11 repelling beads joined by 17 springs

Classical beads a to k move in a plane. Each of the springs ab, ah, ak, bc, bj, cd, ci, de, dh, dj, ef, ek, fg, fi, gh, gj, hi has the energy r²/2, and each of the 55 pairs of beads adds −ln r, r being their distance. Springs can cross. Enclose the lowest energy E₀.

Bounds are rounded outwards (lower ones down, upper ones up), the best c down, and energies in other dimensions up. Unless stated otherwise, gaps come from the printed bounds.

For any w > 0, −ln r ≥ m(w) − wr²/2 with m = (1 + ln w)/2, and equality at w = 1/r². Giving each pair a weight w leaves Σ m(w) plus a quadratic form in the positions, with the matrix Ω = L − L(w), where L is the springs' graph Laplacian and L(w) that of the weights. So Ω ⪰ 0 proves E₀ ≥ Σ m(w).

Equal weights. The degrees are 3, 3, 3, 4, 3, 3, 3, 4, 3, 3, 2, and det(λ − L) = λ(λ − 2)(λ − 3)(λ − 4)(λ³ − 10λ² + 29λ − 22)(λ⁴ − 15λ³ + 77λ² − 157λ + 108). Its lowest nonzero root, 1.1864, must cover the eigenvalue 11w of L(w), so w = 0.1078 (rounded down) and E₀ ≥ −33.76.

Paths. There are 17, 29, 9 pairs at graph distances D = 1, 2, 3. Try w = c/D². By Cauchy–Schwarz a pair's r² is at most D times the sum of r² along a shortest path, so it loads each spring there by c/D, shared equally among such paths. The loads, divided by c, are
ah de: 1 + 5/2 + (5/3)/3 = 4.0556
ab ef: 1 + 4/2 + (4/3)/3 = 3.4444
ak ek: 1 + 3/2 + (8/3)/3 = 3.3889
dh: 1 + 4/2 + (2/5)/3 = 3.1333
bc bj fg fi: 1 + 3/2 + (26/15)/3 = 3.0778
cd dj gh hi: 1 + 3/2 + (43/30)/3 = 2.9778
ci gj: 1 + 3/2 + (13/10)/3 = 2.9333
Loads up to 1 keep Ω ⪰ 0, so c ≈ 0.2466. The unrounded c gives m ≈ −0.2000, −0.8932, −1.2987 and E₀ ≥ −41.00. Testing Ω directly allows c = 0.3864, for −28.64.

Free weights. E is convex in the Gram matrix of the beads, so its minimum in 10 dimensions is easy to find, and its unrounded distances give the best w, here rounded down.
pairs | D | r | w | m | r in 2D
ab ef | 1 | 1.983 | 0.254 | −0.1852 | 2.15
ah de | 1 | 2.068 | 0.233 | −0.2284 | 2.28
ak ek | 1 | 1.888 | 0.28 | −0.1365 | 1.83
bc bj fg fi | 1 | 1.751 | 0.326 | −0.0604 | 1.14–1.95
cd dj gh hi | 1 | 1.606 | 0.387 | 0.0253 | 0.99–1.79
ci gj | 1 | 1.875 | 0.284 | −0.1294 | 1.96–2.37
dh | 1 | 1.354 | 0.545 | 0.1965 | 0.81
ac aj eg ei | 2 | 2.840 | 0.123 | −0.5478 | 2.24–3.34
ad eh | 2 | 2.221 | 0.202 | −0.2997 | 1.81
ae | 2 | 2.548 | 0.154 | −0.4354 | 2.36
ag ai ce ej | 2 | 3.385 | 0.0872 | −0.7198 | 3.26–3.97
bd fh | 2 | 1.942 | 0.265 | −0.1640 | 1.87
bg bi cf fj | 2 | 3.176 | 0.0991 | −0.6558 | 3.46–3.56
bh df | 2 | 2.255 | 0.196 | −0.3148 | 2.67
bk fk | 2 | 3.691 | 0.0733 | −0.8066 | 3.96
ch dg di hj | 2 | 1.998 | 0.25 | −0.1931 | 1.70–2.19
cj gi | 2 | 2.173 | 0.211 | −0.2779 | 1.11
dk hk | 2 | 3.058 | 0.106 | −0.6222 | 3.06
af be | 3 | 3.621 | 0.0762 | −0.7872 | 3.91
bf | 3 | 3.978 | 0.0632 | −0.8807 | 4.52
cg ij | 3 | 2.870 | 0.121 | −0.5560 | 2.42
ck gk ik jk | 3 | 4.118 | 0.0589 | −0.9160 | 3.83–4.83
Ω has the diagonal 1.38, 1.222, 1.053, 1.179, 1.38, 1.222, 1.053, 1.179, 1.053, 1.053, 0.846, and exact elimination finds only the positive pivots 1.38, 0.819, 0.591, 0.767, 0.541, 0.422, 0.01, 0.03, 0.004, 0.003. So E₀ ≥ −22.41. Weights of 14 digits (<0.01 s) give −22.35, and with the best of 150 descents in 2D,
−22.35 ≤ E₀ ≤ −20.04.

Relative to the spring energy, which the virial theorem fixes at 27.5, the gap is 50% with equal weights, 76% with paths, 31% with the best c and 8.4% with free weights. The relaxed optimum spans 4 dimensions (numerically), with Σx² = 16.5, 13.7, 4.72, 1.84 along its principal axes. The trial has Σx² = 21.0, 18.0. Of the gap, from unrounded values, 3.7% is the quadratic form Ω, and the tangents lose 96.3%, led by the rows of cj (26.5%), cd (16.4%) and bc (13.3%). The best energies found in 1D (−8.67) and in 3D (−22.00) obey the same bound.